Rydberg blockade on a 12-site fragment of the face-centred cubic lattice, at detuning Δ = 1

Among 12 atoms, the blockaded pairs are 1–3, 1–6, 2–3, 2–6, 3–4, 3–5, 3–6, 3–7, 4–7, 5–7, 6–8, 6–9, 6–10, 7–10, 7–11, 7–12, 8–10, 9–10, 10–11, 10–12. No such pair may be doubly excited. In units of half the Rabi frequency, H = −Σ σˣᵢ − Δk on the allowed configurations, where k counts excited atoms and Δ = 1. Bound the lowest energy E₀.

Bounds, including those on Hψ/ψ, ⟨k⟩ and the cliques' levels, are rounded outwards (lower ones down, upper ones up). Widths come from the printed bounds.

Keeping the blockade only inside the cliques {1}, {2,3,6}, {4}, {5}, {7,10,11}, {8}, {9}, {12} enlarges the space, which can only lower the energy. Each clique is then a superatom whose drive grows as √size, with lowest level −(1 + √(1 + 4×3))/2 > −2.303 and −(1 + √(1 + 4×1))/2 > −1.619, so E₀ ≥ −2×2.303 − 6×1.619 = −14.32.

Off-diagonal elements are ≤ 0, so E₀ ≥ min Hψ/ψ for any ψ > 0 (Barta). The N(k) configurations with k excitations leave at most F(k) atoms free to be excited. Take ψ = 1.21ᵏ. Then Hψ/ψ (last column) is lowest for an excited set that leaves the most free:
k | N | such a set | its free atoms | F | −k/1.21 − k − 1.21F ≥
0 | 1 | {} | {1…12} | 12 | −14.52
1 | 12 | {1} | {2,4,5,7…12} | 9 | −12.72
2 | 46 | {1,2} | {4,5,7…12} | 8 | −13.34
3 | 80 | {1,2,4} | {5,8…12} | 6 | −12.74
4 | 86 | {1,2,4,5} | {8…12} | 5 | −13.36
5 | 60 | {1,2,4,5,8} | {9,11,12} | 3 | −12.77
6 | 28 | {1,2,4,5,8,9} | {11,12} | 2 | −13.38
7 | 8 | {1,2,4,5,8,9,11} | {12} | 1 | −14
8 | 1 | {1,2,4,5,8,9,11,12} | {} | 0 | −14.62
So this ψ gives E₀ ≥ −14.62. From above, ψ = 1.8ᵏ weights the rows by N×3.24ᵏ ≈ 1, 38.9, 483, 2721, 9477, 21,423, 32,391, 29,985, 12,144. The unrounded weights give ⟨k⟩ ≥ 6.033, so E₀ ≤ −(1 + 2/1.8)⟨k⟩ ≤ −12.73.

Now let ψ be any function of k. Barta gives E₀ ≥ −13.26 if every ratio r(k) = ψ(k+1)/ψ(k) has F(k)r(k) ≤ 13.26 − k − k/r(k−1). Rounding each down:
  r(0) = 13.26/12 → 1.105
  r(1) = (13.26 − 1 − 1/1.105)/9 → 1.261
  r(2) = (13.26 − 2 − 2/1.261)/8 → 1.209
  r(3) = (13.26 − 3 − 3/1.209)/6 → 1.296
  r(4) = (13.26 − 4 − 4/1.296)/5 → 1.234
  r(5) = (13.26 − 5 − 5/1.234)/3 → 1.402
  r(6) = (13.26 − 6 − 6/1.402)/2 → 1.49
  r(7) = (13.26 − 7 − 7/1.49)/1 → 1.562
and finally 13.26 − 8 − 8/1.562 ≈ 0.14 ≥ 0. This is a tridiagonal eigenproblem with squared off-diagonals (k+1)F(k) = 12, 18, 24, 24, 25, 18, 14, 8. Rayleigh's upper bound replaces F(k) by its mean (k+1)N(k+1)/N(k), giving 12, 2²×46/12 ≈ 15.3, 3²×80/46 ≈ 15.7, 4²×86/80 ≈ 17.2, 5²×60/86 ≈ 17.4, 6²×28/60 ≈ 16.8, 7²×8/28 ≈ 14.0, 8²×1/8 ≈ 8.00.

Or each excited atom brings its own factor:
atoms | neighbours | factor | true occupation ≈
1, 2, 4, 5, 8, 9, 11, 12 | 1: {3,6} | 1.55 | 0.72
3, 6, 7, 10 | 3: {1,2,4,5,6,7} | 0.18 | 0.0002
Of the 322 configurations, none is worse than the first of these three:
  {1,2,4,5,8,9,11,12} excited, none free: −8 − 8/1.55 ≥ −13.162
  {1,2,7,8,9} excited, none free: −5 − 4/1.55 − 1/0.18 ≥ −13.137
  none excited, all free: −8×1.55 − 4×0.18 ≥ −13.120
So E₀ ≥ −13.162, against −14.62 with one factor.

Barta's and Rayleigh's bounds, each optimized separately, with parameters counted after symmetry and widths relative to the 4.9487 that driving provably gains below −8:
  ψ(k), from the two tridiagonal eigenvalues (8 parameters): [−13.2518, −12.7429], 10%
  a factor per excited atom (2 parameters): [−13.1485, −12.9485], 4.0%
  × a function of k (9 parameters): [−12.9757, −12.9486], 0.55%
  × a factor per free atom (10 parameters): [−12.9537, −12.9487], 0.10%
  × second-neighbour pair factors (14 parameters): [−12.9515, −12.9487], 0.057%
  eigenvector (all 322 configurations): [−12.9488, −12.9487]

Elsewhere ψ(k) gives [−2.63, −2.48] at Δ = −4, [−8.80, −7.61] at Δ = 0, [−19.37, −19.25] at Δ = 2 and [−160.40, −160.39] at Δ = 20. For large Δ the ends approach −8Δ − 8/Δ and −8Δ − 8.00/Δ.